Twelve spin-½ electrons on Haldane's sphere at 2l = 8 with Coulomb repulsion in graphene's n = 1 level, total spin 1

N = 12 spin-½ electrons share the 9 orbitals of one Landau level on a sphere, a finite shell with l = 4. That is the value 2l = (3/4) N − 1 of the singlet ν = 4/3 state. With n_m the number of pairs of angular momentum 2l − m (spin triplets for odd m, singlets otherwise), and Haldane's pseudopotentials V_m as coefficients,
H = 0.8534 n₀ + 0.6303 n₁ + 0.5028 n₂ + 0.4033 n₃ + 0.3587 n₄ + 0.3326 n₅ + 0.3165 n₆ + 0.307 n₇ + 0.3026 n₈.
These are the rounded values for 1/r (in units of e²/εℓ) in graphene's n = 1 level (equal parts of n = 0 and n = 1), with r the chord in magnetic lengths ℓ and radius √(7/2). There is no neutralizing background. Bound the lowest energy E with total spin S = 1.

Bounds are rounded outwards (lower ones down, upper ones up), and the certificate's constant down. Gaps come from the printed numbers.

The 9 numbers n_m ≥ 0 sum to 66, of which S(S + 1)/2 + 3N(N − 2)/8 = 46 are triplets. Spread evenly over the pair states they give 33.527, the mean energy of all 3,402 states with S = S_z = 1. The best S = 1 vector in 328 occupation states (40 ms) gives E ≤ 32.642. Gaps to the upper bound are given as shares of the 0.885 gained below that mean.

Minimizing ⟨H⟩ over mean n_m, under conditions that every state obeys, bounds E from below. The rank-k density multipole has the square G_k = 12 + 2 Σ R_k(m) n_m ≥ 0, where the 6j symbol in R_k(m) = 9(−1)^m{4 4 8−m; 4 4 k} makes it a polynomial in x = (8 − m)(9 − m)/40 − 1: R₁ = x, R₂ = (120 x² + 3 x − 40)/77. The spin density gives G′_k = 36 + 2 (Σ_triplet − 3 Σ_singlet) R_k n_m ≥ 0. The six holes form h_m = n_m − (1/3) w_m ≥ 0 pairs in a channel of w_m states, so n₀ ≥ 17/3, n₁ ≥ 15, n₂ ≥ 13/3 and so on.
With G₁ alone, the minimum 30.179 has n₁ = 90/13, n₂ = 20 and n₃ = 508/13, where R₁ ≈ 0.400, 0.050, −0.250 and G₁ = 0.
With G₁ and G₂ alone, the minimum 32.298 has n₁ ≈ 27.48, n₂ = 80/11, n₃ ≈ 18.52 and n₈ = 140/11, where R₂ ≈ −0.255, −0.514, −0.432, 1.000 and G₁ = G₂ = 0.
With G₁, …, G₃ alone, the minimum 32.370 has n₀ ≈ 5.34, n₁ = 770/39, n₃ ≈ 26.26, n₄ = 238/39 and n₈ = 77/9, where R₃ ≈ 0.255, −0.509, 0.318, 0.474, −1.000 and G₁ = G₂ = G₃ = 0.
With G₁, …, G₅ alone, the minimum 32.414 has n₀ ≈ 3.90, n₁ = 306/13, n₃ = 292/13, n₄ = 30/13, n₆ = 148/11 and n₈ = 1/3, where R₅ ≈ 0.028, −0.182, −0.295, −0.290, 0.432, −1.000 and G₁ = G₂ = G₃ = G₅ = 0.
Each row gives the bound, and the multipole that its minimum violates most (relative to its constant term), both from unrounded n_m.
conditions | E ≥ | gap | worst multipole | time
G_k, k ≤ 1 | 30.179 | 278% | G₂ = −46 | <1 ms
G_k, k ≤ 2 | 32.298 | 39% | G₃ = −32 | <1 ms
G_k, k ≤ 3 | 32.370 | 31% | G₅ = −31 | <1 ms
G_k, k ≤ 4 | 32.370 | 31% | G₅ = −31 | <1 ms
G_k, k ≤ 5 | 32.414 | 26% | G₆ = −21 | <1 ms
G_k, k ≤ 6 | 32.480 | 18% | G′₂ = −20 | <1 ms
all G_k, G′_k | 32.488 | 17% | all ≥ 0 | 2 ms
+ holes | 32.526 | 13% | all ≥ 0 | 2 ms
Onsager's choice, subtracting the potential's own multipole expansion, gives 32.473 (gap 19%).

A rounded certificate for the full linear program subtracts
0.16121 G₁ + 0.04776 G₂ + 0.0022 G₅ + 0.01283 h₀ + 0.00156 h₄ + 0.00973 h₅ + 0.00676 h₇ − 0.00744 (triplets − 46)
from H, leaving the constant −2.71051 and pair energies ≥ 0.53388. So E ≥ 66·0.53388 − 2.71051 ≥ 32.525. The best trial state's excess of 0.117 over that sits, by unrounded values, in G₂ (52%), h₅ (17%), G₁ (14%), G₅ (9%) and h₇ (4%), with the other 4% in smaller terms. The unrounded certificate, which isn't printed, proves the stronger 32.526.

For cubic O, O†O + OO† has no three-body part, so it constrains the n_m too. Its positivity for O = a†a†a† (T1: 18 blocks up to 3×3, 20 ms) leaves the bound as it is. Adding O = a†a†a (T2: 24 blocks up to 9×9, 50 ms) gives 32.581 (gap 6.9%). In all, 32.581 ≤ E ≤ 32.642, with the lower bound from the run with T2, whose own certificate isn't printed.

The mean n_m at each optimum, and the structure factor from all the unrounded n_m (uncertified):
m | x | spread evenly | linear program | + T1, T2 | best trial
0 | 0.80 | 7.56 | 5.67 | 5.67 | 5.84
1 | 0.40 | 19.17 | 17.66 | 18.40 | 18.39
2 | 0.05 | 5.78 | 6.87 | 6.62 | 6.76
3 | −0.25 | 14.06 | 18.34 | 15.66 | 14.95
4 | −0.50 | 4.00 | 3.00 | 4.61 | 4.52
5 | −0.70 | 8.94 | 7.00 | 8.27 | 9.00
6 | −0.85 | 2.22 | 2.40 | 2.52 | 2.38
7 | −0.95 | 3.83 | 3.00 | 3.67 | 3.67
8 | −1.00 | 0.44 | 2.07 | 0.58 | 0.51
G_k/12 for k = 1, …, 8, linear program: 0, 0, 0.28, 1.10, 0, 0.28, 0.04, 0.82.
+ T1, T2: 0.00, 0.05, 0.43, 0.55, 0.31, 0.32, 0.41, 0.48.
Best trial: 0.01, 0.11, 0.44, 0.47, 0.40, 0.38, 0.37, 0.42.

The same conditions, spin by spin:
S | E ≥ | E ≤
0 | 32.585 | 32.625
1 | 32.581 | 32.642
2 | 32.573 | 32.670
3 | 32.572 | 32.673
No spin is excluded for the ground state. A Zeeman term −B S_z forces S = 3 when B > 0.100.